Raising a lower bound with T1 and T2 operators, a few at a time: 6 electrons in 6 orbitals of borinic acid

Borinic acid (BH₃O, SMILES BO). Bond lengths in Å: B–O 1.33; B–H3 1.17. We keep 6 electrons in 6 delocalized RHF/def2-SVP orbitals, named by their main parts, and freeze the other 10. Filled in the mean field: 1 = σ(B–O), 2 = σ(B–H3), 3 = p(O). Empty: 4 = p(B), 5 = σ*(B–O) − σ*(B–H3), 6 = σ*(B–O) + σ*(B–H3).

Let a_p and b_p remove an up and a down electron from orbital p, and E_pq = a_p†a_q + b_p†b_q. Then H = Σ h_pq E_pq + ½ Σ (pq|rs) (E_pq E_rs − δ_qr E_ps) is defined by these rounded integrals, with h_pq = h_qp and (pq|rs) = (qp|rs) = (rs|pq). Any others are set to zero. That can drop small repulsion integrals, apart from their mean field, which we add to h. With that and the rounding, this H is only a model of the active space. Energies are in millihartree.
h11 = −3886, h22 = −2460, h33 = −3049, h44 = −2185, h55 = −2020, h66 = −1910, h12 = 148, h15 = 270, h16 = 135, h25 = −66, h26 = −232, h34 = 219, h56 = −259
(11|11) = 863, (11|22) = 364, (11|33) = 659, (11|44) = 455, (11|55) = 554, (11|66) = 473, (22|22) = 627, (22|33) = 290, (22|44) = 400, (22|55) = 413, (22|66) = 550, (33|33) = 687, (33|44) = 399, (33|55) = 447, (33|66) = 373, (44|44) = 472, (44|55) = 437, (44|66) = 427, (55|55) = 499, (55|66) = 442, (66|66) = 561
(12|12) = 27, (13|13) = 84, (14|14) = 18, (15|15) = 91, (16|16) = 53, (24|24) = 29, (25|25) = 48, (26|26) = 109, (34|34) = 74, (35|35) = 18, (36|36) = 12, (45|45) = 22, (46|46) = 44, (56|56) = 65
(11|12) = −81, (11|15) = −117, (11|16) = −65, (11|25) = 19, (11|26) = 89, (11|34) = −81, (11|56) = 122, (22|12) = 48, (22|15) = 25, (22|16) = 25, (22|25) = 15, (22|26) = −49, (22|34) = 37, (22|56) = −76, (33|12) = −63, (33|15) = −110, (33|16) = −68, (33|25) = 21, (33|26) = 64, (33|34) = −130, (33|56) = 97, (44|15) = 11, (44|16) = 21, (44|25) = −31, (44|26) = 65, (44|34) = 22, (44|56) = 14, (55|12) = −29, (55|15) = −20, (55|16) = −15, (55|25) = −24, (55|26) = 47, (55|34) = −10, (55|56) = 24, (66|12) = 24, (66|16) = 21, (66|25) = 24, (66|26) = −13, (66|34) = 18, (66|56) = −27
(12|15) = 28, (12|16) = 25, (12|26) = −15, (12|34) = 24, (12|56) = −29, (13|23) = −10, (13|24) = 14, (13|35) = −17, (13|45) = 27, (13|46) = 30, (14|24) = 10, (14|35) = 14, (14|36) = 13, (14|46) = 16, (15|16) = 58, (15|25) = −23, (15|34) = 61, (15|56) = −40, (16|25) = −16, (16|26) = 15, (16|34) = 44, (16|56) = −18, (24|46) = 29, (25|26) = −43, (25|34) = −20, (26|56) = 49, (34|56) = −32, (35|36) = 12, (36|46) = 12, (45|46) = 11

E₀ is the lowest energy of this finite-basis H for 6 electrons with total spin 0. ⟨H⟩ is linear in the moments γ_pq = ⟨E_pq⟩ and Γ(pq|rs) = ⟨E_pq E_rs⟩ − δ_qr γ_ps, the spin-free one- and two-electron reduced density matrices (RDMs). As H is real, we can take the state to be real, with γ_pq = γ_qp and Γ(pq|rs) = Γ(rs|pq) = Γ(qp|sr). Minimizing ⟨H⟩ over all values of the moments that meet a chosen set of necessary conditions is a semidefinite program, and gives a lower bound (the variational 2-RDM method, or bootstrap).

Our operators are the excitations E_pq, the triplet excitations M_pq = √6 b_p†a_q, the singlet pairs S_pq = b_q a_p + b_p a_q, the triplet pairs T_pq = √6 a_q a_p, the hole pairs S† and T†, and c_p = √2 a_p and c†. The square roots only clear fractions. Averaging a state over all directions of its spin leaves γ and Γ unchanged, so we always do so, for trial states too. Then γ and Γ determine the averages of our operators' products, through ⟨a_p†a_q⟩ = γ_pq/2, ⟨a_p†b_r†b_s a_q⟩ = [2Γ(pq|rs) + Γ(ps|rq)]/6 and ⟨a_p†a_r†a_s a_q⟩ = [Γ(pq|rs) − Γ(ps|rq)]/6, and the same with a and b exchanged.

The N-representability conditions that we impose are:
- Sum rules, two for the number of electrons and one for the total spin: Σ γ_pp = 6, Σ_r Γ(pq|rr) = 5γ_pq and Σ_r Γ(pr|rq) = −γ_pq.
- The square O†O has ⟨O†O⟩ ≥ 0 for every real combination O of the operators in a chosen basis, so that their moment matrix ⟨A†B⟩ is positive semidefinite. It has a block for each type of operator, and the constant 1 counts as type E. Complete blocks give the P (S, T), Q (S†, T†) and G (E, M) conditions.

For a cubic operator O, the three-body terms cancel in the anticommutator {O†, O} = O†O + OO†, which we take as its square. So ⟨{O†, O}⟩ ≥ 0 is one more condition on the same moments (Erdahl). Cubic operators in the basis get blocks of their own, with entries ⟨{A†, B}⟩. The blocks Ec and Ma hold the products E_pq c_r (spin 1/2) and M_pq a_r (spin 3/2), and if complete they give the T2 condition. Sc and Ta hold S_pq c_r (spin 1/2) and T_pq a_r (spin 3/2), and give T1. Not all are independent, as S_pq c_r + S_qr c_p + S_rp c_q = 0.

This H is small enough to diagonalize, so we do that first. To make a trial state, we take the main kets of the exact lowest state, and optimize and round their amplitudes. This trial state, which we don't normalize, gives an upper bound. In its kets, pq creates the singlet pair a_p†b_q† + a_q†b_p†, and pp creates a_p†b_p†.
ψ = 1000|11 22 33⟩ − 67|11 22 44⟩ − 64|11 33 66⟩ + 35|11 22 34⟩ − 32|22 33 55⟩ + 28|11 33 56⟩ − 25|11 33 55⟩ − 23|11 33 44⟩ − 23|15 22 34⟩ − 21|22 33 56⟩ − 18|22 33 66⟩ − 15|16 22 34⟩ + 14|11 25 34⟩ − 10|11 22 55⟩ − 10|12 33 55⟩ + 9|13 22 45⟩ + 8|13 22 46⟩ − 7|11 22 56⟩ + 7|12 33 44⟩ + 7|12 33 66⟩ + 7|15 22 44⟩ − 7|22 33 44⟩ − 6|11 22 66⟩ + 6|16 25 33⟩ + 5|11 44 66⟩ + 5|16 22 44⟩ − 4|11 25 44⟩ − 4|11 34 66⟩ + 4|33 55 66⟩ + 3|22 34 55⟩ − 2|11 24 36⟩ + 2|11 44 55⟩ + 2|15 22 33⟩ + 2|15 34 66⟩ + 2|16 22 33⟩ + 2|22 34 56⟩ + 2|22 44 55⟩ − |11 26 44⟩ − |11 44 56⟩ + |11 55 66⟩ + |12 34 55⟩ + |12 34 66⟩ − |12 44 66⟩ − |13 45 66⟩ + |15 26 33⟩ − |16 33 44⟩ + |16 34 55⟩ + |22 34 66⟩ + |22 44 56⟩ + |22 44 66⟩ − |25 34 66⟩ + |33 44 55⟩
Its energy is U ≈ −11617.733, and its correlation energy, counted from its first ket, is 35. The orbitals hold 1.99, 1.99, 1.98, 0.02, 0.01 and 0.01 electrons. By the gap we mean U minus the lower bound, and by a gain or loss a rise or fall of the lower bound. We also use E₀ to judge our progress and decide when to stop.

We start with every linear and quadratic operator in the basis. The bound is then −11620.214.

At each step we look for single operators or small groups that would rule out the current minimizer, and shortlist them, mainly by cheap estimates that use ψ. We try each candidate by solving again, and keep the one that raises the bound most per operator. Those that we show or work through are picked afterwards: the winner, and a sample that favours large gains and violations. Choices are made before rounding, and ties or very near ties are broken arbitrarily. Gains, losses and computed bounds follow from the rounded gaps, so a very small gain or loss shows as zero. Moments, matrix entries, weights and other diagnostics are each rounded from unrounded values, so they can disagree in the last digits, or show as zero when small. Numbers are computed in floating point unless they are called proved. Proved bounds are rounded outwards, and the windows between them come from the printed numbers, as do percentages. By the minimizer we mean the optimal moments, taken near their analytic centre if they aren't unique.

The dual solution is a certificate: it writes ⟨H⟩ as the bound plus nonnegative terms, such as weighted squares. A term's slack is its value in ψ, so the slacks add up to the gap and show where the bound, or ψ, falls short. In a tight certificate, an operator's square can therefore have a large weight only if the operator nearly annihilates ψ. A certificate's split into squares isn't unique, so squares that we quote in different places can come from different splits. If a square averages to −v at the minimizer, forcing it up to zero should raise the bound by about kv²/2, where k is its stiffness. A new operator often gains more than that, since it allows other squares too. One extra solve gives the stiffness of every square: 1/k = gᵀ(∇²Φ)⁻¹g, where g is the gradient of that average with respect to the independent moments, and Φ = −μ Σ log det is the interior-point solver's barrier, summed over the blocks and scalar inequalities, at the central path's point with μ = gap/200.

Step 1. The gap is 2.481. We try 12 candidates, and show 7.
Terms with most slack, taking at most one from each block: the square of E22 − 0.86 E65 + 0.66 E15 − 1.39 + … with weight 104 has 0.43; the square of M55 + 0.95 M11 + 0.91 M44 + 0.76 M33 + … with weight 90 has 0.22.
(a) The minimizer has Γ(46|64) = −0.005 (0.000 in ψ; coefficient 44 in ⟨H⟩, counting every term with this moment) and Γ(22|44) = 0.029 (0.034 in ψ). For A = S46c2, B = S45c2 and C = S14c2,
⟨{A†, A}⟩ = 4 − 2γ22 − 2γ44 − 2γ66 + Γ(22|44) + Γ(22|66) + 2Γ(44|66) + 2Γ(46|64) = 0.0040
⟨{A†, B}⟩ = −2γ56 + Γ(22|56) + 2Γ(44|56) + 2Γ(45|64) = 0.0128, ⟨{B†, B}⟩ = 4 − 2γ22 − 2γ44 − 2γ55 + Γ(22|44) + Γ(22|55) + 2Γ(44|55) + 2Γ(45|54) = 0.019
⟨{A†, C}⟩ = −2γ16 + 2Γ(14|46) + Γ(16|22) + 2Γ(16|44) = −0.010, ⟨{B†, C}⟩ = −2γ15 + 2Γ(14|45) + Γ(15|22) + 2Γ(15|44) = −0.003, ⟨{C†, C}⟩ = 4 − 2γ11 − 2γ22 − 2γ44 + Γ(11|22) + 2Γ(11|44) + 2Γ(14|41) + Γ(22|44) = 0.022
So O = A − 0.5B + 0.3C has ⟨{O†, O}⟩ = −0.0072, against 0.0039 in ψ.
Adding S14c2, S45c2 and S46c2 would give the enlarged matrix the lowest eigenvalue −0.0051, whose eigenvector's square has stiffness 5200, which suggests a gain of 0.068. They gain 0.064, though none of them helps alone.
(b) The minimizer has γ55 = 0.0125 (0.0107 in ψ). For A = T13a5, B = T13a6 and C = T23a5,
⟨{A†, A}⟩ = 6 − 3γ11 − 3γ33 − 3γ55 + Γ(11|33) + Γ(11|55) − Γ(13|31) − Γ(15|51) + Γ(33|55) − Γ(35|53) = 0.0069
⟨{A†, B}⟩ = −3γ56 + Γ(11|56) − Γ(15|61) + Γ(33|56) − Γ(35|63) = −0.0138, ⟨{B†, B}⟩ = 6 − 3γ11 − 3γ33 − 3γ66 + Γ(11|33) + Γ(11|66) − Γ(13|31) − Γ(16|61) + Γ(33|66) − Γ(36|63) = 0.016
⟨{A†, C}⟩ = −3γ12 + Γ(12|33) + Γ(12|55) − Γ(13|32) − Γ(15|52) = 0.010, ⟨{B†, C}⟩ = Γ(12|65) − Γ(15|62) = −0.005, ⟨{C†, C}⟩ = 6 − 3γ22 − 3γ33 − 3γ55 + Γ(22|33) + Γ(22|55) − Γ(23|32) − Γ(25|52) + Γ(33|55) − Γ(35|53) = 0.02
So O = A + 0.6B − 0.2C has ⟨{O†, O}⟩ = −0.0059, against 0.0014 in ψ.
Adding T13a5, T13a6 and T23a5 would give eigenvalue −0.0042 and stiffness 24000, so we expect 0.21. They gain 0.249, though none of them helps alone.
Gains from other candidates: M22a4, M23a5 and M52a4 → 0.066; S36c5, S45c2 and S46c2 → 0.096; T12a4, T13a5 and T13a6 → 0.237; T13a5 and T13a6 → 0.102; T24a5 and T24a6 → 0.102.
We keep T13a5, T13a6 and T23a5. Since T13a6 takes an electron from the nearly empty σ*(B–O) + σ*(B–H3), and its adjoint puts an electron into the nearly full σ(B–O), both nearly annihilate ψ, and its square averages to only 0.033 there. The new certificate has T13a6 in the square of T13a5 + 0.64 T13a6 − 0.27 T23a5, with weight 70, and its cross terms with T13a6 supply 89 of the coefficient 244 of Γ(11|56) in ⟨H⟩.

Step 2. The gap is 2.232. We try 36 candidates, and show 7.
The off-diagonal moments that lower the minimizer's energy most, relative to ψ, are γ26 = 0.004 (0.000 in ψ; coefficient −464 in ⟨H⟩), Γ(26|26) = −0.136 (−0.127 in ψ; coefficient 109 in ⟨H⟩), Γ(16|33) = 0.010 (0.005 in ψ; coefficient −136 in ⟨H⟩) and Γ(14|24) = −0.047 (−0.014 in ψ; coefficient 20 in ⟨H⟩).
Gains from some candidates: E31c2, E46c2 and E46c5 → 0.036; M43a4, M61a4 and M63a6 → 0.038; S36c5, S45c2 and S46c2 → 0.068; T12a4 → 0.030; T12a4, T23a6 and T35a6 → 0.107; T14a5, T23a6 and T35a6 → 0.105; T23a6 → 0.001.
A larger group can help where its members can't. So when progress is slow, we may also add many of a block's operators at once, and repeatedly drop those that the certificate needs least. Of the groups along the way that are small enough for one step (never over 14) and keep over 15% of the gain that the pruning starts with, we take the one that gains most per operator. Blocks that are hardly violated or lack fewer than four operators are left out. A dash means that the operators added gain too little to be worth pruning, or that pruning left no such group. In blocks Ec, Ma and Sc the pruning starts from only 64 of the missing operators.
block | lowest eigenvalue if complete | missing operators | gain from all | group left by pruning | its gain | per operator
Ec | −0.015 | 216 | 2.133 | E11c1, E11c2, E21c2, E22c2, E22c6, E25c6, E26c2, E26c5, E26c6, E33c2, E66c2 | 0.063 | 0.0057
Ma | −0.016 | 90 | 1.684 | M11a3, M14a6, M22a3, M23a5, M24a6, M41a5, M41a6, M42a6, M43a4, M52a4, M53a6, M62a4, M63a5, M63a6 | 0.485 | 0.035
Sc | −0.017 | 90 | 1.649 | S11c5, S11c6, S12c6, S13c4, S22c6, S44c6 | 0.322 | 0.054
Ta | −0.0043 | 17 | 0.342 | T13a4, T14a5, T23a4, T23a6, T34a5, T35a6 | 0.199 | 0.033
We keep S11c5, S11c6, S12c6, S13c4, S22c6 and S44c6.

Step 3. The gap is 1.910. We try 31 candidates, and show 10.
The minimizer has γ55 = 0.0122 (0.0107 in ψ) and Γ(12|55) = 0.0058 (0.0037 in ψ; coefficient −58 in ⟨H⟩). For A = S26c5, B = S55c1 and C = S55c2,
⟨{A†, A}⟩ = 4 − 2γ22 − 2γ55 − 2γ66 + Γ(22|55) + 2Γ(22|66) + 2Γ(26|62) + Γ(55|66) = 0.0024
⟨{A†, B}⟩ = −2Γ(12|56) − 2Γ(16|52) = 0.0032, ⟨{B†, B}⟩ = 8 − 4γ11 − 8γ55 + 4Γ(11|55) + 4Γ(55|55) = 0.018
⟨{A†, C}⟩ = 2γ56 − 2Γ(22|56) − 2Γ(25|62) − 2Γ(55|56) = −0.0088, ⟨{B†, C}⟩ = −4γ12 + 4Γ(12|55) = 0.020, ⟨{C†, C}⟩ = 8 − 4γ22 − 8γ55 + 4Γ(22|55) + 4Γ(55|55) = 0.037
So O = A − 0.6B + 0.5C has ⟨{O†, O}⟩ = −0.0065, against 0.0059 in ψ.
Adding S26c5, S55c1 and S55c2 would give eigenvalue −0.0043 and stiffness 5700, so we expect 0.053. They gain 0.060, and separately they gain 0.000, 0.004 and 0.000.
Other candidates:
add | lowest eigenvector of the enlarged matrix | eigenvalue −v | eigenvector's square in ψ | k | kv²/2 | gain
S16c2 | 0.6 S16c2 + 0.6 S11c5 + 0.4 S11c6 − 0.3 S22c6 + … | −0.0025 | 0.0020 | 16000 | 0.050 | 0.068
S25c1 | 0.5 S12c6 − 0.5 S11c5 + 0.5 S22c6 + 0.4 S25c1 + … | −0.0010 | 0.0030 | 37000 | 0.019 | 0.042
S26c1 | 0.6 S26c1 − 0.5 S11c5 − 0.4 S11c6 + 0.3 S12c6 + … | −0.0020 | 0.0015 | 17000 | 0.034 | 0.068
S33c1 | 0.7 S12c6 − 0.4 S11c5 − 0.4 S13c4 − 0.007 S33c1 + … | −0.00034 | 0.0025 | 380000 | 0.022 | 0.027
S33c6 | 0.7 S12c6 − 0.4 S11c5 + 0.3 S22c6 − 0.09 S33c6 + … | −0.00016 | 0.0029 | 180000 | 0.002 | 0.007
S34c2 | 0.8 S12c6 − 0.4 S11c5 + 0.3 S22c6 − 0.1 S34c2 + … | −0.00036 | 0.0026 | 190000 | 0.012 | 0.021
S66c5 | 0.6 S12c6 + 0.4 S22c6 − 0.4 S11c5 + 0.011 S66c5 + … | −0.00049 | 0.0031 | 150000 | 0.018 | 0.030
T15a6, T25a6 | 0.7 T15a6 − 0.7 T25a6 | −0.0048 | 0.0011 | 3600 | 0.041 | 0.031
T23a6 | 0.8 T13a5 + 0.4 T13a6 − 0.4 T23a6 + … | −0.00019 | 0.00070 | 140000 | 0.003 | 0.007
We keep S16c2, which takes three electrons from σ(B–O), σ(B–H3) and σ*(B–O) + σ*(B–H3). Since S16c2 takes an electron from the nearly empty σ*(B–O) + σ*(B–H3), and its adjoint puts an electron into the nearly full σ(B–O), both nearly annihilate ψ, and its square averages to only 0.0071 there. The new certificate has S16c2 in the square of S11c5 − 0.93 S12c6 + 0.62 S13c4 + 0.53 S16c2 + …, with weight 27, and its cross terms with S16c2 supply 26 of the coefficient 27 of Γ(12|21) in ⟨H⟩.

Step 4. The gap is 1.842. We try 29 candidates, and show 10.
Slack in each block or other part of the certificate, leaving out any that rounds to zero: E 0.71, M 0.38, S 0.15, S† 0.12, T 0.03, T† 0.14, Sc 0.23, Ta 0.08.
Terms with most slack: the square of E15 + 0.88 E34 + 0.78 E16 + 0.43 E22 + … with weight 141 has 0.23; the square of S11c5 − 0.98 S12c6 + 0.63 S13c4 − 0.58 S22c6 + … with weight 27 has 0.22; the square of M44 + 0.88 M55 + 0.85 M11 + 0.84 M33 + … with weight 67 has 0.18.
The minimizer has γ44 = 0.0207 (0.0186 in ψ) and Γ(22|44) = 0.026 (0.034 in ψ). For A = T23a4 and B = T13a4,
⟨{A†, A}⟩ = 6 − 3γ22 − 3γ33 − 3γ44 + Γ(22|33) + Γ(22|44) − Γ(23|32) − Γ(24|42) + Γ(33|44) − Γ(34|43) = −0.002
⟨{A†, B}⟩ = −3γ12 + Γ(12|33) + Γ(12|44) − Γ(13|32) − Γ(14|42) = −0.0045, ⟨{B†, B}⟩ = 6 − 3γ11 − 3γ33 − 3γ44 + Γ(11|33) + Γ(11|44) − Γ(13|31) − Γ(14|41) + Γ(33|44) − Γ(34|43) = −0.001
So O = A + 0.9B has ⟨{O†, O}⟩ = −0.011, against 0.0018 in ψ.
Adding T13a4 and T23a4 would give eigenvalue −0.0055 and stiffness 3700, so we expect 0.056. They gain 0.051, and separately they gain 0.002 and 0.003.
Other candidates:
add | eigenvector | −v | in ψ | k | kv²/2 | gain
M11a3, M43a4 | 0.9 M43a4 + 0.4 M11a3 | −0.0040 | 0.00048 | 7600 | 0.061 | 0.063
S14c3 | 0.8 S14c3 − 0.5 S13c4 − 0.2 S11c5 − 0.2 S11c6 + … | −0.0028 | 0.0036 | 6300 | 0.025 | 0.050
S22c5 | 0.8 S22c6 − 0.4 S22c5 − 0.3 S13c4 + 0.3 S12c6 + … | −0.0017 | 0.0018 | 31000 | 0.045 | 0.053
S23c4 | 0.5 S23c4 + 0.5 S12c6 − 0.4 S11c5 − 0.4 S16c2 + … | −0.0019 | 0.0035 | 14000 | 0.025 | 0.055
S34c1 | 0.8 S13c4 + 0.5 S34c1 + 0.3 S11c5 + 0.2 S11c6 + … | −0.0012 | 0.0015 | 43000 | 0.031 | 0.050
S44c1 | 0.6 S11c5 + 0.6 S16c2 + 0.4 S11c6 − 0.08 S44c1 + … | −0.00033 | 0.0019 | 88000 | 0.005 | 0.013
S55c6 | 0.6 S16c2 + 0.6 S11c5 + 0.3 S11c6 − 0.01 S55c6 + … | −0.00044 | 0.0014 | 55000 | 0.005 | 0.010
S66c5 | 0.6 S11c5 + 0.4 S16c2 − 0.4 S22c6 − 0.012 S66c5 + … | −0.00071 | 0.0028 | 100000 | 0.025 | 0.043
T13a4 | T13a4 | −0.00060 | 0.0034 | 7200 | 0.001 | 0.002
We keep S23c4, which takes three electrons from σ(B–H3), p(O) and p(B). The new certificate has S23c4 in the square of S12c6 − 0.94 S11c5 + 0.53 S22c6 − 0.53 S16c2 + 0.39 S23c4 + …, with weight 30, and its cross terms with S23c4 supply 36 of the coefficient 60 of Γ(13|64) in ⟨H⟩.

Step 5. The gap is 1.787. We try 48 candidates, and show 10.
(a) The minimizer has Γ(44|44) = 0.0133 (0.0105 in ψ) and Γ(14|41) = −0.0195 (−0.0177 in ψ; coefficient 18 in ⟨H⟩). For A = M43a4 and B = M11a3,
⟨{A†, A}⟩ = 3γ44 − Γ(33|44) − 2Γ(34|43) − 3Γ(44|44) = −0.0007
⟨{A†, B}⟩ = Γ(11|44) + 2Γ(14|41) = −0.0065, ⟨{B†, B}⟩ = 3γ11 − 3Γ(11|11) − Γ(11|33) − 2Γ(13|31) = 0.009
So O = A + 0.5B has ⟨{O†, O}⟩ = −0.0050, against 0.00064 in ψ.
Adding M11a3 and M43a4 would give eigenvalue −0.0040 and stiffness 7600, so we expect 0.061. They gain 0.067, and separately they gain 0.000 and 0.001.
(b) The minimizer has γ44 = 0.0208 (0.0186 in ψ) and Γ(14|41) = −0.0195 (−0.0177 in ψ; coefficient 18 in ⟨H⟩). For A = S14c3 and B = S13c4,
⟨{A†, A}⟩ = 4 − 2γ11 − 2γ33 − 2γ44 + Γ(11|33) + 2Γ(11|44) + 2Γ(14|41) + Γ(33|44) = 0.0012
⟨{A†, B}⟩ = −2 + γ11 + γ33 + γ44 − Γ(11|33) − Γ(11|44) − Γ(13|31) − Γ(14|41) + Γ(34|43) = 0.0074, ⟨{B†, B}⟩ = 4 − 2γ11 − 2γ33 − 2γ44 + 2Γ(11|33) + Γ(11|44) + 2Γ(13|31) + Γ(33|44) = 0.015
So O = A − 0.4B has ⟨{O†, O}⟩ = −0.0023, against 0.0049 in ψ.
Adding S14c3 would give eigenvalue −0.0037 and stiffness 5500, so we expect 0.038. It gains 0.049.
Gains from other candidates: S22c5 → 0.044; S23c5, S23c6 and S35c6 → 0.016; S24c3 → 0.036; S26c5 → 0.003; S34c1 → 0.049; T12a4 → 0.025; T13a4 and T23a4 → 0.052; T23a4 → 0.003.
We keep S14c3, which takes three electrons from σ(B–O), p(O) and p(B). The new certificate has S14c3 in the square of S14c3 − 0.97 S11c5 − 0.86 S13c4 − 0.75 S16c2 + …, with weight 11, and its cross terms with S14c3 supply 18 of the coefficient 84 of Γ(13|31) in ⟨H⟩.

Step 6. The gap is 1.738. We try 30 candidates, and show 7.
The minimizer has γ44 = 0.0210 (0.0186 in ψ) and Γ(22|44) = 0.028 (0.034 in ψ). For A = T23a4 and B = T13a4,
⟨{A†, A}⟩ = 6 − 3γ22 − 3γ33 − 3γ44 + Γ(22|33) + Γ(22|44) − Γ(23|32) − Γ(24|42) + Γ(33|44) − Γ(34|43) = −0.0011
⟨{A†, B}⟩ = −3γ12 + Γ(12|33) + Γ(12|44) − Γ(13|32) − Γ(14|42) = −0.0046, ⟨{B†, B}⟩ = 6 − 3γ11 − 3γ33 − 3γ44 + Γ(11|33) + Γ(11|44) − Γ(13|31) − Γ(14|41) + Γ(33|44) − Γ(34|43) = 0.002
So O = A + 0.7B has ⟨{O†, O}⟩ = −0.0066, against 0.0013 in ψ.
Adding T13a4 and T23a4 would give eigenvalue −0.0043 and stiffness 3400, so we expect 0.031. They gain 0.030, and separately they gain 0.000 and 0.001.
Other candidates:
add | eigenvector | −v | in ψ | k | kv²/2 | gain
M43a4 | M43a4 | −0.00064 | 0.0018 | 6000 | 0.001 | 0.001
S15c2 | 0.7 S16c2 − 0.5 S23c4 + 0.4 S14c3 − 0.3 S15c2 + … | −0.00035 | 0.0020 | 19000 | 0.001 | 0.002
S24c3 | 0.6 S23c4 − 0.6 S24c3 − 0.4 S14c3 + 0.3 S13c4 + … | −0.0048 | 0.0011 | 3400 | 0.039 | 0.065
S33c1 | 0.7 S14c3 − 0.5 S12c6 − 0.4 S23c4 + 0.011 S33c1 + … | −0.00063 | 0.0023 | 47000 | 0.009 | 0.023
S34c2 | 0.8 S23c4 − 0.4 S14c3 + 0.4 S34c2 + 0.3 S13c4 + … | −0.0024 | 0.00083 | 17000 | 0.049 | 0.065
T23a4 | T23a4 | −0.0011 | 0.0014 | 2600 | 0.002 | 0.001
We keep S24c3, which takes three electrons from σ(B–H3), p(O) and p(B).

Step 7. The gap is 1.673. We try 50 candidates, and show 4.
Gains from some candidates: M43a4, M61a4 and M63a6 → 0.026; S44c2 → 0.017; S55c6 → 0.031; T12a4, T14a5 and T35a6 → 0.081.
We again add many operators at once and prune them. In blocks Ec, Ma and Sc the pruning starts from only 64 of the missing operators.
block | lowest eigenvalue if complete | missing operators | gain from all | group left by pruning | its gain | per operator
Ec | −0.013 | 216 | 1.574 | E12c1, E22c2, E22c6, E25c6, E26c1, E26c2, E26c6, E33c2, E43c6, E52c6, E62c5 | 0.047 | 0.0043
Ma | −0.012 | 90 | 1.130 | M21a4, M21a5, M21a6, M22a4, M23a6, M24a6, M32a5, M32a6, M45a6, M51a6, M61a5, M62a3, M62a6, M64a5 | 0.141 | 0.010
Sc | −0.014 | 80 | 1.090 | S22c5, S33c1, S33c5, S33c6, S66c5 | 0.169 | 0.034
Ta | −0.0045 | 17 | 0.198 | T12a4, T14a5, T35a6, T45a6 | 0.110 | 0.028
We keep S22c5, S33c1, S33c5, S33c6 and S66c5.

Step 8. The gap is 1.504. We try 31 candidates, and show 8.
The minimizer has Γ(44|44) = 0.0135 (0.0105 in ψ) and Γ(14|41) = −0.0199 (−0.0177 in ψ; coefficient 18 in ⟨H⟩). For A = M43a4 and B = M11a3,
⟨{A†, A}⟩ = 3γ44 − Γ(33|44) − 2Γ(34|43) − 3Γ(44|44) = −0.0009
⟨{A†, B}⟩ = Γ(11|44) + 2Γ(14|41) = −0.0062, ⟨{B†, B}⟩ = 3γ11 − 3Γ(11|11) − Γ(11|33) − 2Γ(13|31) = 0.008
So O = A + 0.5B has ⟨{O†, O}⟩ = −0.0051, against 0.00064 in ψ.
Adding M11a3 and M43a4 would give eigenvalue −0.0040 and stiffness 8500, so we expect 0.068. They gain 0.064, and separately they gain 0.000 and 0.003.
Other candidates:
add | eigenvector | −v | in ψ | k | kv²/2 | gain
M43a4 | M43a4 | −0.00093 | 0.0018 | 6700 | 0.003 | 0.003
S12c5 | 0.5 S16c2 − 0.4 S14c3 + 0.3 S12c5 + 0.3 S23c4 + … | −0.00041 | 0.0011 | 110000 | 0.009 | 0.015
S16c5 | 0.6 S22c6 + 0.5 S12c6 − 0.4 S22c5 − 0.1 S16c5 + … | −0.00017 | 0.0011 | 130000 | 0.002 | 0.006
S35c4 | 0.5 S13c4 + 0.4 S35c4 − 0.4 S24c3 + 0.4 S23c4 + … | −0.0017 | 0.0012 | 11000 | 0.016 | 0.038
S45c3 | 0.5 S12c6 − 0.4 S13c4 + 0.4 S16c2 − 0.2 S45c3 + … | −0.00040 | 0.00088 | 65000 | 0.005 | 0.012
S55c6 | 0.7 S22c6 − 0.4 S11c5 − 0.4 S16c2 + 0.017 S55c6 + … | −0.0012 | 0.0016 | 52000 | 0.037 | 0.082
T14a5, T23a6, T35a6 | 0.6 T23a6 + 0.5 T14a5 − 0.4 T23a5 − 0.4 T35a6 + … | −0.0042 | 0.0012 | 16000 | 0.14 | 0.151
We keep S55c6, which takes three electrons from σ*(B–O) − σ*(B–H3) and σ*(B–O) + σ*(B–H3).

Step 9. The gap is 1.422. We try 30 candidates, and show 6.
The minimizer has Γ(44|44) = 0.0134 (0.0105 in ψ) and Γ(14|41) = −0.0198 (−0.0177 in ψ; coefficient 18 in ⟨H⟩). For A = M43a4 and B = M11a3,
⟨{A†, A}⟩ = 3γ44 − Γ(33|44) − 2Γ(34|43) − 3Γ(44|44) = −0.0011
⟨{A†, B}⟩ = Γ(11|44) + 2Γ(14|41) = −0.0060, ⟨{B†, B}⟩ = 3γ11 − 3Γ(11|11) − Γ(11|33) − 2Γ(13|31) = 0.008
So O = A + 0.5B has ⟨{O†, O}⟩ = −0.0051, against 0.00064 in ψ.
Adding M11a3 and M43a4 would give eigenvalue −0.0040 and stiffness 8500, so we expect 0.068. They gain 0.061, and separately they gain 0.000 and 0.003.
Other candidates:
add | eigenvector | −v | in ψ | k | kv²/2 | gain
S11c2 | 0.7 S11c5 + 0.5 S16c2 + 0.3 S11c6 − 0.006 S11c2 + … | −0.00030 | 0.0016 | 110000 | 0.005 | 0.015
S25c1 | 0.6 S11c5 − 0.6 S25c1 + 0.3 S11c6 − 0.3 S14c3 + … | −0.0020 | 0.0016 | 15000 | 0.030 | 0.060
S34c5 | 0.6 S13c4 + 0.4 S33c5 − 0.4 S11c5 − 0.2 S34c5 + … | −0.0011 | 0.0013 | 33000 | 0.020 | 0.040
S44c2 | 0.5 S13c4 + 0.4 S11c5 − 0.3 S23c4 + 0.2 S44c2 + … | −0.00084 | 0.0024 | 48000 | 0.017 | 0.052
T12a4, T14a5, T14a6 | 0.7 T14a5 + 0.4 T14a6 − 0.4 T13a5 + 0.4 T12a4 + … | −0.0038 | 0.0012 | 16000 | 0.12 | 0.139
We keep S25c1, which takes three electrons from σ(B–O), σ(B–H3) and σ*(B–O) − σ*(B–H3).

Step 10. The gap is 1.362. We try 32 candidates, and show 10.
Slack by part: E 0.50, M 0.25, S 0.05, S† 0.08, T 0.01, T† 0.14, Sc 0.27, Ta 0.06.
Terms with most slack: the square of E15 + 0.75 E16 + 0.66 E34 − 0.33 E25 + … with weight 216 has 0.19; the square of S13c4 − 0.95 S22c6 − 0.84 S12c6 + 0.79 S11c5 + … with weight 39 has 0.16; the square of M44 + 0.95 M11 + 0.82 M33 − 0.81 M26 + … with weight 43 has 0.11.
The minimizer has γ44 = 0.0210 (0.0186 in ψ) and Γ(11|25) = 0.023 (0.005 in ψ; coefficient 38 in ⟨H⟩). For A = T14a5, B = T14a6 and C = T12a4,
⟨{A†, A}⟩ = 6 − 3γ11 − 3γ44 − 3γ55 + Γ(11|44) + Γ(11|55) − Γ(14|41) − Γ(15|51) + Γ(44|55) − Γ(45|54) = 0.0093
⟨{A†, B}⟩ = −3γ56 + Γ(11|56) − Γ(15|61) + Γ(44|56) − Γ(45|64) = −0.0161, ⟨{B†, B}⟩ = 6 − 3γ11 − 3γ44 − 3γ66 + Γ(11|44) + Γ(11|66) − Γ(14|41) − Γ(16|61) + Γ(44|66) − Γ(46|64) = 0.026
⟨{A†, C}⟩ = 3γ25 − Γ(11|25) + Γ(12|51) + Γ(24|45) − Γ(25|44) = −0.007, ⟨{B†, C}⟩ = 3γ26 − Γ(11|26) + Γ(12|61) + Γ(24|46) − Γ(26|44) = −0.004, ⟨{C†, C}⟩ = 6 − 3γ11 − 3γ22 − 3γ44 + Γ(11|22) + Γ(11|44) − Γ(12|21) − Γ(14|41) + Γ(22|44) − Γ(24|42) = 0.04
So O = A + 0.6B + 0.2C has ⟨{O†, O}⟩ = −0.0028, against 0.0019 in ψ.
Adding T12a4, T14a5 and T14a6 would give eigenvalue −0.0040 and stiffness 16000, so we expect 0.13. They gain 0.146, and separately they gain 0.013, 0.003 and 0.000.
Other candidates:
add | eigenvector | −v | in ψ | k | kv²/2 | gain
M11a3, M43a4 | 0.9 M43a4 + 0.4 M11a3 | −0.0033 | 0.00050 | 8100 | 0.044 | 0.045
S15c2 | 0.6 S13c4 − 0.4 S15c2 + 0.3 S16c2 − 0.3 S24c3 + … | −0.00028 | 0.0012 | 160000 | 0.006 | 0.014
S33c2 | 0.6 S13c4 + 0.4 S14c3 − 0.3 S12c6 − 0.01 S33c2 + … | −0.00054 | 0.00094 | 200000 | 0.029 | 0.044
S34c6 | 0.5 S12c6 − 0.4 S13c4 − 0.4 S14c3 + 0.2 S34c6 + … | −0.00041 | 0.0018 | 43000 | 0.004 | 0.011
S35c4 | 0.5 S13c4 + 0.4 S35c4 − 0.4 S24c3 − 0.3 S11c5 + … | −0.0014 | 0.0011 | 13000 | 0.013 | 0.028
S44c2 | 0.5 S13c4 + 0.4 S11c5 − 0.3 S12c6 + 0.2 S44c2 + … | −0.0011 | 0.0030 | 31000 | 0.019 | 0.060
S45c3 | 0.4 S14c3 + 0.4 S25c1 − 0.4 S11c5 + 0.2 S45c3 + … | −0.00043 | 0.00093 | 57000 | 0.005 | 0.013
T12a4, T23a6, T35a6 | 0.8 T23a6 − 0.3 T23a5 − 0.2 T12a4 + 0.2 T13a5 + … | −0.0035 | 0.0015 | 20000 | 0.12 | 0.150
T35a6 | 0.8 T13a5 + 0.4 T13a6 − 0.3 T23a5 − 0.1 T35a6 | −0.00058 | 0.00090 | 87000 | 0.015 | 0.030
We keep S44c2, which takes three electrons from σ(B–H3) and p(B).

Step 11. The gap is 1.302. We try 32 candidates, and show 10.
add | eigenvector | −v | in ψ | k | kv²/2 | gain
M11a3, M43a4 | 0.9 M43a4 + 0.5 M11a3 | −0.0034 | 0.00052 | 7800 | 0.045 | 0.042
S33c2 | 0.5 S14c3 + 0.5 S13c4 + 0.3 S25c1 − 0.01 S33c2 + … | −0.00028 | 0.0010 | 180000 | 0.007 | 0.016
S34c5 | 0.5 S11c5 − 0.4 S25c1 − 0.4 S13c4 + 0.3 S34c5 + … | −0.0013 | 0.0017 | 22000 | 0.019 | 0.035
S34c6 | 0.7 S12c6 + 0.4 S23c4 − 0.4 S14c3 + 0.2 S34c6 + … | −0.00064 | 0.0014 | 30000 | 0.006 | 0.019
S35c4 | 0.4 S11c5 − 0.4 S35c4 − 0.4 S13c4 + 0.3 S24c3 + … | −0.0012 | 0.0013 | 19000 | 0.014 | 0.025
S44c1, S46c3 | 0.5 S46c3 − 0.5 S12c6 − 0.4 S23c4 + 0.3 S24c3 + … | −0.0023 | 0.0017 | 13000 | 0.034 | 0.048
S44c5 | 0.7 S22c6 − 0.5 S22c5 − 0.3 S13c4 − 0.015 S44c5 + … | −0.00062 | 0.00033 | 76000 | 0.015 | 0.034
S46c3 | 0.5 S23c4 + 0.5 S12c6 − 0.4 S46c3 − 0.4 S24c3 + … | −0.0013 | 0.0017 | 16000 | 0.014 | 0.022
T14a5, T23a6, T35a6 | 0.6 T23a6 + 0.5 T14a5 − 0.4 T23a5 − 0.4 T35a6 + … | −0.0044 | 0.0011 | 17000 | 0.16 | 0.163
T35a6 | 0.8 T13a5 + 0.4 T13a6 − 0.3 T23a5 − 0.1 T35a6 | −0.00061 | 0.00090 | 90000 | 0.017 | 0.033
We keep T14a5, T23a6 and T35a6. The new certificate has T35a6 in the square of T23a6 + 0.72 T14a5 − 0.66 T23a5 − 0.46 T35a6 + …, with weight 26, and its cross terms with T35a6 supply −70 of the coefficient −132 of γ25 in ⟨H⟩.

Step 12. The gap is 1.139. We try 30 candidates, and show 7.
add | eigenvector | −v | in ψ | k | kv²/2 | gain
S34c5 | 0.5 S13c4 − 0.5 S11c5 + 0.4 S33c5 − 0.3 S34c5 + … | −0.0012 | 0.0015 | 35000 | 0.025 | 0.043
S35c4, S36c4 | 0.5 S35c4 + 0.5 S13c4 + 0.4 S36c4 − 0.3 S24c3 + … | −0.0031 | 0.0010 | 9500 | 0.046 | 0.095
S44c1 | 0.5 S25c1 − 0.4 S13c4 − 0.4 S23c4 + 0.1 S44c1 + … | −0.00025 | 0.00084 | 67000 | 0.002 | 0.006
S46c3 | 0.5 S24c3 − 0.5 S23c4 + 0.4 S46c3 − 0.4 S12c6 + … | −0.0017 | 0.0018 | 14000 | 0.020 | 0.032
S56c1 | 0.5 S11c5 − 0.5 S25c1 − 0.4 S22c6 + 0.1 S56c1 + … | −0.00029 | 0.0014 | 110000 | 0.005 | 0.012
T12a3, T12a4 | 0.6 T13a5 + 0.5 T23a6 + 0.4 T13a6 − 0.4 T12a4 + … | −0.0020 | 0.00088 | 25000 | 0.050 | 0.082
T12a4, T14a6 | 0.5 T23a6 + 0.5 T13a5 − 0.4 T14a5 + 0.4 T13a6 + … | −0.0011 | 0.00063 | 41000 | 0.025 | 0.042
We keep S35c4 and S36c4. The new certificate has S36c4 in the square of S13c4 + 0.8 S14c3 + 0.68 S33c5 + 0.52 S35c4 + 0.38 S36c4 + …, with weight 24, and its cross terms with S36c4 supply 19 of the coefficient 24 of Γ(35|63) in ⟨H⟩.

Step 13. The gap is 1.044. We try 31 candidates, and show 10.
(a) The minimizer has γ55 = 0.0113 (0.0107 in ψ). For A = T13a5, B = T13a6, C = T12a4 and D = T12a3,
⟨{A†, A}⟩ = 6 − 3γ11 − 3γ33 − 3γ55 + Γ(11|33) + Γ(11|55) − Γ(13|31) − Γ(15|51) + Γ(33|55) − Γ(35|53) = 0.01065
⟨{A†, B}⟩ = −3γ56 + Γ(11|56) − Γ(15|61) + Γ(33|56) − Γ(35|63) = −0.01390, ⟨{B†, B}⟩ = 6 − 3γ11 − 3γ33 − 3γ66 + Γ(11|33) + Γ(11|66) − Γ(13|31) − Γ(16|61) + Γ(33|66) − Γ(36|63) = 0.0234
⟨{A†, C}⟩ = Γ(23|45) − Γ(25|43) = 0.0113, ⟨{B†, C}⟩ = Γ(23|46) − Γ(26|43) = −0.0032, ⟨{C†, C}⟩ = 6 − 3γ11 − 3γ22 − 3γ44 + Γ(11|22) + Γ(11|44) − Γ(12|21) − Γ(14|41) + Γ(22|44) − Γ(24|42) = 0.0414
⟨{A†, D}⟩ = 3γ25 − Γ(11|25) + Γ(12|51) + Γ(23|35) − Γ(25|33) = −0.030, ⟨{B†, D}⟩ = 3γ26 − Γ(11|26) + Γ(12|61) + Γ(23|36) − Γ(26|33) = −0.020, ⟨{C†, D}⟩ = −3γ34 + Γ(11|34) − Γ(13|41) + Γ(22|34) − Γ(23|42) = 0.193, ⟨{D†, D}⟩ = 6 − 3γ11 − 3γ22 − 3γ33 + Γ(11|22) + Γ(11|33) − Γ(12|21) − Γ(13|31) + Γ(22|33) − Γ(23|32) = 5.88
So O = A + 0.5B − 0.3C + 0.02D has ⟨{O†, O}⟩ = −0.0011, against 0.0014 in ψ.
Adding T12a3 and T12a4 would give eigenvalue −0.0018 and stiffness 25000, so we expect 0.041. They gain 0.066, and separately they gain 0.020 and 0.016.
(b) The minimizer has Γ(66|66) = 0.0106 (0.0091 in ψ). For A = M65a6 and B = M11a6,
⟨{A†, A}⟩ = 3γ66 − Γ(55|66) − 2Γ(56|65) − 3Γ(66|66) = 0.0032
⟨{A†, B}⟩ = −Γ(11|56) − 2Γ(15|61) = −0.0072, ⟨{B†, B}⟩ = 3γ11 − 3Γ(11|11) − Γ(11|66) − 2Γ(16|61) = 0.0119
So O = A + 0.6B has ⟨{O†, O}⟩ = −0.0012, against 0.0016 in ψ.
Adding M11a6 and M65a6 would give eigenvalue −0.00088 and stiffness 9700, so we expect 0.004. They gain 0.004, though neither helps alone.
Gains from other candidates: S12c5 → 0.019; S15c6, S55c1 and S55c2 → 0.021; S22c1 → 0.006; S33c2 → 0.028; S34c6 → 0.020; S46c3 → 0.020; T12a3 and T45a6 → 0.031; T24a6 → 0.007.
We keep T12a3 and T12a4. The new certificate has T12a3 in the square of T13a5 + 0.94 T23a6 + 0.63 T13a6 + 0.014 T12a3 + …, with weight 33.

Step 14. The gap is 0.978. We try 48 candidates, and show 6.
Slack by part: E 0.33, M 0.14, S 0.03, S† 0.06, T 0.02, T† 0.07, Sc 0.25, Ta 0.08.
Terms with most slack: the square of E15 + 0.67 E16 + 0.54 E34 − 0.3 E25 + … with weight 291 has 0.17; the square of S13c4 − 0.88 S22c6 − 0.86 S12c6 + 0.81 S11c5 + … with weight 43 has 0.14; the square of M26 − 0.75 M44 − 0.59 M33 − 0.59 M11 + … with weight 56 has 0.06.
add | eigenvector | −v | in ψ | k | kv²/2 | gain
M11a3, M43a4 | 0.9 M43a4 + 0.5 M11a3 | −0.0022 | 0.00052 | 8200 | 0.020 | 0.020
S12c5 | 0.5 S12c5 + 0.4 S13c4 + 0.4 S16c2 − 0.4 S12c6 + … | −0.00058 | 0.00089 | 77000 | 0.013 | 0.029
S26c5 | 0.5 S25c1 + 0.4 S22c5 − 0.4 S11c5 − 0.3 S26c5 + … | −0.00038 | 0.0011 | 37000 | 0.003 | 0.007
S34c6 | 0.5 S36c4 − 0.5 S24c3 + 0.3 S13c4 + 0.3 S34c6 + … | −0.0011 | 0.00094 | 31000 | 0.019 | 0.025
S46c3 | 0.5 S24c3 + 0.5 S46c3 − 0.4 S13c4 − 0.3 S23c4 + … | −0.0015 | 0.0014 | 14000 | 0.016 | 0.025
T13a4, T23a4 | 0.9 T23a4 + 0.4 T13a4 | −0.0015 | 0.00077 | 6500 | 0.007 | 0.007
We keep S12c5, which takes three electrons from σ(B–O), σ(B–H3) and σ*(B–O) − σ*(B–H3). The new certificate has S12c5 in the square of S13c4 − 0.78 S22c6 + 0.62 S11c5 − 0.36 S25c1 + 0.34 S12c5 + …, with weight 46, and its cross terms with S12c5 supply 11 of the coefficient 27 of Γ(12|21) in ⟨H⟩.

In tables, O combines the new operators, and perhaps some already in the basis, so that its square has a negative average at the minimizer.

Steps 15 to 21, showing only what we keep:
step | gap | add | O | ⟨{O†, O}⟩ | in ψ | gain
15 | 0.949 | S34c6 | S36c4 − 0.9 S14c3 − 0.9 S24c3 + 0.8 S23c4 + 0.7 S34c6 + 0.3 S13c4 | −0.0015 | 0.0059 | 0.025
16 | 0.924 | S44c5 | S22c6 − 0.77 S22c5 + 0.025 S44c6 − 0.025 S66c5 − 0.02 S44c5 + 0.01 S55c6 | −0.00038 | 0.00087 | 0.017
17 | 0.907 | S15c6 | S22c6 − 0.83 S22c5 + 0.3 S15c6 − 0.03 S66c5 − 0.02 S44c5 + 0.02 S44c6 | −0.00079 | 0.0022 | 0.022
18 | 0.885 | S25c6 | (no short one found with round coefficients and a sizeable violation) | – | – | 0.018
19 | 0.867 | S55c1 | (no short one found with round coefficients and a sizeable violation) | – | – | 0.014
20 | 0.853 | S44c1 | (no short one found with round coefficients and a sizeable violation) | – | – | 0.014
21 | 0.839 | S34c5 | (no short one found with round coefficients and a sizeable violation) | – | – | 0.014

Step 22. The gap is 0.825. We try 37 candidates, and show 6.
Gains from some candidates: M11a3 and M43a4 → 0.019; S22c1 → 0.011; S33c2 → 0.011; S56c1 → 0.010; S66c1 → 0.009; T12a5 and T23a4 → 0.000.
We again add many operators at once and prune them. In blocks Ec and Ma the pruning starts from only 64 of the missing operators.
block | lowest eigenvalue if complete | missing operators | gain from all | group left by pruning | its gain | per operator
Ec | −0.0038 | 216 | 0.726 | – | – | –
Ma | −0.0037 | 90 | 0.364 | M11a3, M11a5, M11a6, M12a6, M21a5, M21a6, M22a6, M23a4, M31a4, M43a4, M61a2 | 0.044 | 0.0040
Sc | −0.0032 | 62 | 0.247 | S33c2, S56c2, S66c2 | 0.041 | 0.014
Ta | −0.0010 | 12 | 0.017 | – | – | –
We keep S33c2, S56c2 and S66c2.

Steps 23 to 26, showing only what we keep:
step | gap | add | O | ⟨{O†, O}⟩ | in ψ | gain
23 | 0.784 | M11a3, M43a4 | M43a4 + 0.5 M11a3 | −0.0033 | 0.00064 | 0.028
24 | 0.756 | S66c1 | (no short one found with round coefficients and a sizeable violation) | – | – | 0.029
25 | 0.727 | S16c5 | S16c5 + 0.5 S15c6 − 0.4 S66c1 + 0.1 S44c1 + 0.1 S66c2 | −0.00026 | 0.00085 | 0.023
26 | 0.704 | S11c2, S22c1, S55c2 | (no short one found with round coefficients and a sizeable violation) | – | – | 0.044

At steps 1, 3, 9, 13, 19 and 23 we also tried adding many operators at once and pruning them, but got no better small group. With 46 operators added, the bound is −11618.393 and the gap is 0.660. We stop here to keep the program small.

To judge what completing one block would gain, we can add up kv²/2 over the negative eigenvectors that it would have at the last minimizer:
block | lowest eigenvalue | Σ kv²/2 | gain
Ec | −0.0024 | 0.77 | 0.562
Ma | −0.0022 | 0.17 | 0.234
Sc | −0.0020 | 0.032 | 0.082
Ta | −0.00037 | 0.021 | 0.013
Completing every cubic block would leave a gap of 0.098.

The sum-of-squares certificate for the conditions that we chose, rounded to rational numbers and verified in exact arithmetic, proves E₀ ≥ −11618.393. These are some of its main squares:
weight | operator | slack
72 | T13a5 + 0.55 T13a6 − 0.32 T23a5 + 0.21 T23a6 + … | 0.04
53 | S12c6 − 0.61 S13c4 − 0.54 S14c3 − 0.37 S11c5 + … | 0.05
43 | S11c5 + 0.64 S16c2 + 0.52 S11c6 − 0.41 S25c1 + … | 0.06
42 | S36c4 + 0.63 S55c1 + 0.53 S34c6 + 0.4 S16c5 + … | 0.02
31 | S16c5 + 0.77 S56c2 − 0.62 S66c1 − 0.61 S22c6 + … | 0.03
17 | S13c4 − 0.69 S34c5 − 0.65 S24c3 + 0.61 S44c1 + … | 0.04

With the trial state, we have proved −11618.393 ≤ E₀ ≤ −11617.732, a window of 0.661, or 1.9% of ψ's correlation energy. Our earlier diagonalization gave E₀ ≈ −11617.800, so the lower bound is off by 0.593 and the upper by 0.068.